14 free fermions in a dodecomino

· A · · ·
B C D E F
G H I J ·
K · · · ·
L · · · ·

A to L are unit squares. Spinless fermions fill the lowest 14 levels λₙ of the continuum −∇² in their union, which has hard walls. Bound each level and the total energy. Which level is sin πx sin πy?

Bounds are rounded outwards (lower ones down, upper ones up). Gaps and percentages come from the printed bounds.

With area 12, the Li–Yau bound on the sum is 2π×14²/12 ≥ 102.6. Cutting the region into rectangles, and freeing each side that isn't entirely wall, lowers every level. A rectangle's levels are π² times the sum of (half-waves/length)² along x and y:

piece | size | hard on | levels/π²
A | 1×1 | left, right, top | 1 + (1/2)² = 5/4; too high: 1 + (3/2)² = 13/4
BCGH | 2×2 | left | (1/4)² + 0 = 1/16; (1/4)² + (1/2)² = 5/16; (3/4)² + 0 = 9/16; (3/4)² + (1/2)² = 13/16; (1/4)² + 1 = 17/16; (3/4)² + 1 = 25/16; (5/4)² + 0 = 25/16; too high: (5/4)² + (1/2)² = 29/16
DEIJ | 2×2 | bottom, top | 0 + (1/2)² = 1/4; (1/2)² + (1/2)² = 1/2; 0 + 1 = 1; (1/2)² + 1 = 5/4; 1 + (1/2)² = 5/4; too high: 1 + 1 = 2
F | 1×1 | right, bottom, top | (1/2)² + 1 = 5/4; too high: (3/2)² + 1 = 13/4
KL | 1×2 | left, right, bottom | 1 + (1/4)² = 17/16; 1 + (3/4)² = 25/16; too high: 1 + (5/4)² = 41/16

Hard partitions raise every level:

piece | size | levels/π²
A, F | 1×1 | 1 + 1 = 2; too high: 1 + 2² = 5
BCDEGHIJ | 4×2 | (1/4)² + (1/2)² = 5/16; (1/2)² + (1/2)² = 1/2; (3/4)² + (1/2)² = 13/16; (1/4)² + 1 = 17/16; (1/2)² + 1 = 5/4; 1 + (1/2)² = 5/4; (3/4)² + 1 = 25/16; (5/4)² + (1/2)² = 29/16; 1 + 1 = 2; (1/4)² + (3/2)² = 37/16; too high: (1/2)² + (3/2)² = 5/2
KL | 1×2 | 1 + (1/2)² = 5/4; 1 + 1 = 2; too high: 1 + (3/2)² = 13/4

Crouzeix–Raviart levels μₙ on triangles of diameter at most h give 1/λₙ ≤ 1/μₙ + (0.1893h)² (Liu). This proves λ₁₉ ≥ 27.3, which lets the Lehmann–Goerisch method turn 18 piecewise polynomial Ritz functions into lower bounds. Level by level, there are four lower bounds and two upper ones:

n | ≥ cut | ≥ enclosing 5×5 box | ≥ Liu | ≥ Lehmann | ≤ Ritz | ≤ partitioned
1 | 0.61 | 0.78 | 2.81 | 2.83858 | 2.83860 | 3.09
2 | 2.46 | 1.97 | 4.57 | 4.60987 | 4.60989 | 4.94
3 | 3.08 | 1.97 | 7.26 | 7.35028 | 7.35031 | 8.02
4 | 4.93 | 3.15 | 8.62 | 8.75694 | 8.75700 | 10.49
5 | 5.55 | 3.94 | 10.70 | 10.82385 | 10.82390 | 12.34
6 | 8.01 | 3.94 | 10.90 | 11.05063 | 11.05068 | 12.34
7 | 9.86 | 5.13 | 11.74 | 11.87342 | 11.87348 | 12.34
8 | 10.48 | 5.13 | 13.12 | 13.32834 | 13.32841 | 15.43
9 | 10.48 | 6.71 | 14.00 | 14.19918 | 14.19925 | 17.89
10 | 12.33 | 6.71 | 15.43 | 15.67766 | 15.67775 | 19.74
11 | 12.33 | 7.10 | 16.80 | 17.09679 | 17.09688 | 19.74
12 | 12.33 | 7.89 | 17.77 | 18.06863 | 18.06893 | 19.74
13 | 12.33 | 7.89 | 19.35 | 19.73919 | 19.73922 | 19.74
14 | 15.42 | 9.86 | 21.30 | 21.73747 | 21.73862 | 22.83

Below, bracketing sums the cut and partitioned columns, and the finer Liu row and the last row sum theirs. The other rows are separate runs. Rows with a polynomial degree use Lehmann–Goerisch and Ritz, on meshes that are plain or graded towards the re-entrant corners. Liu's totals are compared with the last upper bound.

method | size | total ≥ | total ≤ | gap/upper | time
bracketing | 5 and 4 pieces | 120 | 199 | 40% | –
Liu, h = 0.50 | 268 edges | 143.6 | – | 19% | 40 ms
Liu, h = 0.13 | 4528 edges | 174.3 | – | 1.6% | 0.5 s
degree 2 | 77 functions | no bound, as Ritz value 18 is 29.22 | 192.6 | – | 5 ms
degree 3 | 187 functions | 174.9 | 178.2 | 1.9% | 20 ms
degree 3, graded | 595 functions | 176.3 | 177.6 | 0.73% | 40 ms
degree 5, graded | 2871 functions | 177.1508 | 177.1530 | 0.0012% | 0.2 s

The function sin πx sin πy vanishes on every grid line, so 2π² = 19.739… is an exact level. Only the enclosure of λ₁₃ contains it, so it is that level, and simple. It has 12 nodal domains, where Courant's theorem allows 13.